Three spinless fermions on a ring with two barriers

Three spinless fermions (ħ = m = 1) move in the continuum on a ring of circumference 6, with −3 ≤ x ≤ 3, in the potential v(x) = 0.5χ[−1.75, −1.25] + χ[1, 2], where χ is 1 on its interval and 0 elsewhere. They have the softened dipolar repulsion w(r) = 2/(r² + 1)^(3/2) along the chord r = (6/π)|sin(πΔx/6)|. E is the lowest level without flux. What does a flux Φ of half a quantum do?

Bounds, including those on w and one-particle levels, are rounded outwards (lower ones down, upper ones up). Tabulated gaps come from the printed numbers.

The lowest one-particle levels are:
Φ | orbital | free wavenumber | energy to first order in v | certified at least
0 | 1 | 0 | 0 + 0.208 | 0.151
0 | 2, 3 | ±(1/3)π | 0.548 + 0.208 ± 0.178 | 0.575, 0.916
0 | 4, 5 | ±(2/3)π | 2.193 + 0.208 ± 0.103 | 2.289, 2.539
0 | 6, 7 | ±π | 4.935 + 0.208 ± 0.027 | 5.109, 5.191
½ | 1, 2 | ±(1/6)π | 0.137 + 0.208 ± 0.118 | 0.219, 0.372
½ | 3, 4 | ±(1/2)π | 1.234 + 0.208 ± 0.069 | 1.369, 1.543
Dropping w gives E ≥ 0.151 + 0.575 + 0.916 = 1.642, and w ≥ w(6/π) ≥ 0.199 for each of three pairs raises that to 2.239.

A preliminary trial state gives E ≤ 2.83. Bazley's inequality w ≥ P[P(w + c)⁻¹P]⁻¹P − c holds for any projection P and shift c > 0. If P keeps the orbital products with energy under the cutoff 2.83 + 3c, all others stay at or above 2.83, and a finite matrix gives the bound. Projected singly, the pairs in the orbitals (1,2,3), even or odd under exchange, would trade means for harmonic means:
pair | number | ⟨w⟩ | 1/⟨1/(w + 0.1)⟩ − 0.1
(1,2) odd | 1 | 0.724 − 0.404 ≈ 0.320 | 0.272
(1,3) odd | 1 | 0.669 − 0.299 ≈ 0.370 | 0.298
(2,3) odd | 1 | 0.635 − 0.109 ≈ 0.526 | 0.410
First order is about 1.642 + 0.320 + 0.370 + 0.526 ≈ 2.858. The cutoff 3.13 keeps two states and gives 2.632. The best trial state's main configurations in the first eight orbitals have these uncertified weights.
orbitals | energy | in that matrix's lowest state | in the best trial state
(1,2,3) | 0.151 + 0.575 + 0.916 = 1.642 | 1.0000 | 0.9925
(1,4,5) | 0.151 + 2.289 + 2.539 = 4.979 | left out | 0.0055
(1,3,4) | 0.151 + 0.916 + 2.289 = 3.356 | left out | 0.0009
(2,4,6) | 0.575 + 2.289 + 5.109 = 7.973 | left out | 0.0002
all others | – | under 0.0005 | 0.0009

Rayleigh–Ritz gives upper bounds, and gaps are relative to w's effect, 1.19.
c | cutoff | states | lower | upper | gap | time
0.1 | 3.13 | 2 | 2.63 | 2.86 | 19% | 50 ms
0.3 | 3.73 | 5 | 2.70 | 2.86 | 13% | 50 ms
1.5 | 7.33 | 16 | 2.819 | 2.836 | 1.4% | 40 ms
3 | 11.83 | 43 | 2.8285 | 2.8299 | 0.12% | 30 ms
7 | 23.83 | 153 | 2.829465 | 2.829540 | 0.0063% | 40 ms
15 | 47.83 | 467 | 2.829498 | 2.829527 | 0.0024% | 0.11 s
30 | 92.83 | 1331 | 2.829499 | 2.829527 | 0.0024% | 0.84 s
So 2.829499 ≤ E ≤ 2.829527. Even without w, the enclosures of the orbital energies would leave a gap of 2.7×10⁻⁵. The trial state has ⟨Σw⟩ ≈ 1.16 and largest natural occupations 0.999, 0.994, 0.994, 0.006.

The same method encloses the other state.
state | bound without w | main orbitals and weight | lower | upper | minus E
lowest level at Φ = ½ | 1.960 | (1,2,3), 99% | 3.145155 | 3.145183 | [0.315628, 0.315684]
The flux raises the ground state by between 0.315628 and 0.315684.

Other repulsions give:
w | ground state at Φ = 0 | at Φ = ½ | shift
0.2/(r² + 1)^(3/2) | [1.76489, 1.76492] | [2.08240, 2.08244] | [0.31748, 0.31755]
0.5/(r² + 1)^(3/2) | [1.94551, 1.94555] | [2.26283, 2.26287] | [0.31728, 0.31736]
1/(r² + 1)^(3/2) | [2.24355, 2.24359] | [2.56041, 2.56045] | [0.31682, 0.31690]
3/(r² + 1)^(3/2) | [3.40368, 3.40372] | [3.71790, 3.71794] | [0.31418, 0.31426]